Ground-state bootstrap of a Kerr oscillator and one linear mode

Bosonic modes a and b have, with no cut-off on the number of quanta,
  H = a†²a² − 4a†a + 2b†b + 2(a†b† + ab).
Bound its lowest eigenvalue E₀ on both sides.

Bounds, including derived ones, are rounded outwards (lower ones down, upper ones up). Widths, growth factors and percentages come from the printed numbers, and keep two significant digits.

H conserves a†a − b†b. Means are taken in a ground state, averaged over all phase rotations that fix H and complex conjugation, so they are real. The equations of motion are
  [a, H] = 2a†a² − 4a + 2b†
  [b, H] = 2a† + 2b
Stationarity, ⟨[O, H]⟩ = 0, gives
  O = ab: 2⟨a†a²b⟩ + 2⟨a†a⟩ − 2⟨ab⟩ + 2⟨b†b⟩ + 2 = 0
No operator lowers the ground energy, so ⟨O†[H, O]⟩ ≥ 0:
  O = a: −2⟨a†²a²⟩ + 4⟨a†a⟩ − 2⟨ab⟩ ≥ 0
  O = a†: 2⟨a†²a²⟩ + 2⟨ab⟩ − 4 ≥ 0
  O = b: −2⟨ab⟩ − 2⟨b†b⟩ ≥ 0
  O = b†: 2⟨ab⟩ + 2⟨b†b⟩ + 2 ≥ 0
  O = a†a: −2⟨ab⟩ ≥ 0
  O = a†b: 2⟨a†²b†a²b⟩ − 2⟨a†a²b⟩ − 2⟨a†b†ab⟩ + 2⟨b†ab²⟩ − 4⟨ab⟩ − 6⟨b†b⟩ ≥ 0

A product of two consecutive integers is nonnegative, so it may be subtracted:
  H − 0.00988(a†a − 2)(a†a − 3) − 0.9627(a†a − 3)(a†a − 4) − 0.02742(a†a − 4)(a†a − 5) = 2.03508a†a + 2(a†b† + ab) + 2b†b − 12.16008
This equals −13.94098 + Σ v†Gv, where the positive pivots of G's Gaussian elimination show that it is a sum of squares:
  v = (b, a†), G = [1.0532, 0.935; 0.935, 0.8341], pivots ≈ 1.1, 0.0040
    v†Gv = 0.8341a†a + 0.935(a†b† + ab) + 1.0532b†b + 0.8341
  v = (b†, a), G = [0.9468, 1.065; 1.065, 1.20098], pivots ≈ 0.95, 0.0030
    v†Gv = 1.20098a†a + 1.065(a†b† + ab) + 0.9468b†b + 0.9468
So E₀ ≥ −13.94098. With squares only, the optimum has ⟨(a†a − 3)(a†a − 4)⟩ = −0.25, which no whole number of quanta allows. Imposing (a†a − 2)(a†a − 3) ≥ 0, (a†a − 3)(a†a − 4) ≥ 0 and (a†a − 4)(a†a − 5) ≥ 0, chosen near the mean number of quanta that diagonalization gives, closes 9.6% of its distance from the best upper bound found below.

By themselves, squares O†O with O above weight 2 add nothing, since their leading terms can't cancel. They count in the rows that impose both ⟨O†O⟩ ≥ 0 and ⟨O†[H, O]⟩ ≥ 0, which do not use the products. The weights are 1 for a and 2 for b. The table has the least and greatest ⟨H⟩ that the constraints allow, for all O up to a weight, from exactly checked semidefinite duals. The width between them is relative to 2.63, the best upper bound's gain over the best coherent state, whose energy is about −9.

constraints | free moments | lower | upper | width | seconds
squares only | 4 | −14.13 | none | — | 0.02
squares and such products | 4 | −13.89 | none | — | 0.02
both, weight 2 | 5 | −14.13 | −6.21 | 3.0 | 0.05
both, weight 3 | 9 | −12.15 | −8.61 | 1.3 | 0.08
both, weight 4 | 14 | −11.655 | −11.33 | 0.12 | 0.1
both, weight 5 | 19 | −11.649 | −11.565 | 0.032 | 0.2
both, weight 6 | 26 | −11.649 | −11.605 | 0.017 | 0.4
both, weight 7 | 33 | −11.645 | −11.605 | 0.015 | 1
both, weight 8 | 41 | −11.627227 | −11.6239 | 0.0013 | 2

A trial state with 30 oscillator states a mode gives E₀ ≤ −11.627213. With constraints left out at weight 6, each bound's distance from the opposite end of the best interval, [−11.627227, −11.627213], grows by the factor in brackets:

restriction | lower | upper
O above weight 2 only annihilates | −14.13 (×110) | −6.21 (×240)
O above weight 2 has at most one creation operator | −11.665 (×1.7) | −11.47 (×7.1)
no O above weight 2 mixes modes | −11.87 (×11) | −10.22 (×63)
⟨O†[H, O]⟩ ≥ 0 only to weight 5, stationarity kept | −11.649 (×1.0) | −11.584 (×1.9)
⟨O†O⟩ only to weight 5 | −11.649 (×1.0) | −11.605 (×1.0)

With ⟨H⟩ at most the trial state's energy, the constraints bound other means, beside uncertified values.

mean of | certified at weight 6 | an optimum with squares only
a†a | [3.306, 3.321] | 3.52
b†b | [2.32, 3.02] | 3.52
a†²a² | [8.894, 8.922] | 8.84
a†b† + ab | [−6.68, −5.94] | −7.97
a†b†ab | [8.9, 11.3] | not fixed

The best coherent state, rounded to a = −1.7 and b = 1.7, gives E₀ ≤ −8.987. On the Fock states |1, 0⟩, |2, 1⟩, |3, 2⟩, |4, 3⟩, |5, 4⟩,
  H = [−4, 2√2, 0, 0, 0; 2√2, −4, 2√6, 0, 0; 0, 2√6, −2, 4√3, 0; 0, 0, 4√3, 2, 4√5; 0, 0, 0, 4√5, 8],
and the vector (0.31, −0.8, 1, −0.76, 0.36) gives E₀ ≤ −11.22. The ratio ⟨a†²a²⟩/⟨a†a⟩² is in [0.8064, 0.8164], so the number distribution is narrower than Poisson's.